Testing a trial state with one node for a linear-plus-quadratic potential in three dimensions

(a) A particle in three dimensions has H = −∇² + V with V = r² − r (ħ²/2m = 1). E₀ < E₁ < … are its levels among radial states. Here ∇²ψ = ψ″ + 2ψ′/r, with weight r². The state ψ = (r − 5/6)φ with φ = e^(−r) has as many nodes as the eigenfunction of E₁, and mean energy C. Prove or refute the claim E₁ ≤ C.
(b) As in (a), with V = r² − 2r and ψ = (r − 1)φ.

Bounds are rounded outwards (lower ones down, upper ones up), and C is rounded towards E₁. Gaps and percentages come from the rounded numbers as printed.

(a) The variational principle covers the trial state only if it is orthogonal to the exact lowest state. Here ψ′/φ = 11/6 − r. Averaging over the normalized φ², ⟨rⁿ⁺¹⟩/⟨rⁿ⟩ = (n + 3)/2, so ⟨r⟩ = 3/2, ⟨r²⟩ = 3, ⟨r³⟩ = 15/2 and ⟨r⁴⟩ = 45/2. Then
  norm = ⟨r² − 5r/3 + 25/36⟩ = 3 − 5/2 + 25/36 = 43/36
  kinetic = ⟨r² − 11r/3 + 121/36⟩ = 3 − 11/2 + 121/36 = 31/36
  potential = ⟨r⁴ − 8r³/3 + 85r²/36 − 25r/36⟩ = 45/2 − 20 + 85/12 − 25/24 = 205/24
so C = (31/36 + 205/24)/(43/36) = 677/86 > 7.87.

Let ξ = P exp(−∫W dr) have one node. States that vanish at ξ's node form a subspace of codimension one, on which Barta's argument works on each side, so E₁ ≥ inf U with U = Hξ/ξ = V + div W − W² + (2WP′ − ∇²P)/P and div W = W′ + 2W/r. W is chosen to cancel the pole, and primes mean d/dr. Take P = r − 4/3 and W = r − 7/12. Then
  2WP′ − ∇²P = 2r − 7/6 − 2/r = (2 + 3/(2r))(r − 4/3)
  V + div W − W² = r/6 + 383/144 − 7/(6r)
  U = r/6 + 671/144 + 1/(3r)
  r(U − 41/8) = r²/6 − 67r/144 + 1/3 = (1/6)(r − 67/48)² + 119/13824 ≥ 0
so E₁ ≥ 41/8 > 5.12.

A second Ritz value is always an upper bound. Take φ = r e^(−2r) and the orthogonal χ = (r − 5/4)φ. Matrix elements are taken as (g, Hh) = ∫(g′h′ + Vgh). Averaging over the normalized φ², ⟨rⁿ⁺¹⟩/⟨rⁿ⟩ = (n + 5)/4, so ⟨1/r²⟩ = 4/3, ⟨1/r⟩ = 1, ⟨r⟩ = 5/4, ⟨r²⟩ = 15/8, ⟨r³⟩ = 105/32 and ⟨r⁴⟩ = 105/16. Then
  (φ, Hφ) = ⟨r² − r + 4 − 4/r + 1/r²⟩ = 15/8 − 5/4 + 4 − 4 + 4/3 = 47/24
  (φ, Hχ) = ⟨r³ − 9r²/4 + 21r/4 − 11 + 7/r − 5/(4r²)⟩ = 105/32 − 135/32 + 105/16 − 11 + 7 − 5/3 = −1/24
  (χ, Hχ) = ⟨r⁴ − 7r³/2 + 129r²/16 − 313r/16 + 101/4 − 45/(4r) + 25/(16r²)⟩ = 105/16 − 735/64 + 1935/128 − 1565/64 + 101/4 − 45/4 + 25/12 = 701/384
  ‖χ‖² = ⟨r² − 5r/2 + 25/16⟩ = 15/8 − 25/8 + 25/16 = 5/16
The Ritz values solve (E − 47/24)(E − 701/120) = 1/180, so E₀ ≤ 39/10 − √((233/120)² + 1/180) = 39/10 − √6041/40 < 1.96 and E₁ ≤ 39/10 + √((233/120)² + 1/180) = 39/10 + √6041/40 < 5.85. That is less than C, so the claim is true here.

So 5.12 ≤ E₁ ≤ 5.85, a gap of 21% of the spacing E₁ − E₀ (3.44). Numerically (uncertified) E₁ ≈ 5.255. On the same scale the lower bound misses it by 3.9%, and the upper by 17%.

(b) Here ψ′/φ = 2 − r. Averaging over the normalized φ², ⟨rⁿ⁺¹⟩/⟨rⁿ⟩ = (n + 3)/2, so ⟨r⟩ = 3/2, ⟨r²⟩ = 3, ⟨r³⟩ = 15/2 and ⟨r⁴⟩ = 45/2. Then
  norm = ⟨r² − 2r + 1⟩ = 3 − 3 + 1 = 1
  kinetic = ⟨r² − 4r + 4⟩ = 3 − 6 + 4 = 1
  potential = ⟨r⁴ − 4r³ + 5r² − 2r⟩ = 45/2 − 30 + 15 − 3 = 9/2
so C = (1 + 9/2) = 11/2 = 5.5.

Take P = r − 3/2 and W = 22r/25 − 49/75. Then
  2WP′ − ∇²P = 44r/25 − 98/75 − 2/r = (44/25 + 4/(3r))(r − 3/2)
  V + div W − W² = 141r²/625 − 1594r/1875 + 12449/5625 − 98/(75r)
  U = 141r²/625 − 1594r/1875 + 22349/5625 + 2/(75r)
  r(U − 19/6) = 141r³/625 − 1594r²/1875 + 9073r/11250 + 2/75 = (141/625)r(r − 797/423)² + 71r/12690 + 2/75 ≥ 0
so E₁ ≥ 19/6 > 3.16.

Take φ = r^(5/2) e^(−5r/2) and the orthogonal χ = (r − 8/5)φ. Averaging over the normalized φ², ⟨rⁿ⁺¹⟩/⟨rⁿ⟩ = (n + 8)/5, so ⟨1/r²⟩ = 25/42, ⟨1/r⟩ = 5/7, ⟨r⟩ = 8/5, ⟨r²⟩ = 72/25, ⟨r³⟩ = 144/25 and ⟨r⁴⟩ = 1584/125. Then
  (φ, Hφ) = ⟨r² − 2r + 25/4 − 25/(2r) + 25/(4r²)⟩ = 72/25 − 16/5 + 25/4 − 125/14 + 625/168 = 433/600
  (φ, Hχ) = ⟨r³ − 18r²/5 + 189r/20 − 25 + 115/(4r) − 10/r²⟩ = 144/25 − 1296/125 + 378/25 − 25 + 575/28 − 125/21 = 143/1500
  (χ, Hχ) = ⟨r⁴ − 26r³/5 + 1521r²/100 − 2131r/50 + 305/4 − 60/r + 16/r²⟩ = 1584/125 − 3744/125 + 27378/625 − 8524/125 + 305/4 − 300/7 + 200/21 = 9371/7500
  ‖χ‖² = ⟨r² − 16r/5 + 64/25⟩ = 72/25 − 128/25 + 64/25 = 8/25
The Ritz values solve (E − 433/600)(E − 9371/2400) = 20449/720000, so E₀ ≤ 3701/1600 − √((7639/4800)² + 20449/720000) < 0.72 and E₁ ≤ 3701/1600 + √((7639/4800)² + 20449/720000) < 3.92. That is less than C, so the claim is true here.

So 3.16 ≤ E₁ ≤ 3.92, a gap of 26% of the spacing E₁ − E₀ (2.93). Numerically (uncertified) E₁ ≈ 3.395. On the same scale the lower bound misses it by 8.0%, and the upper by 18%.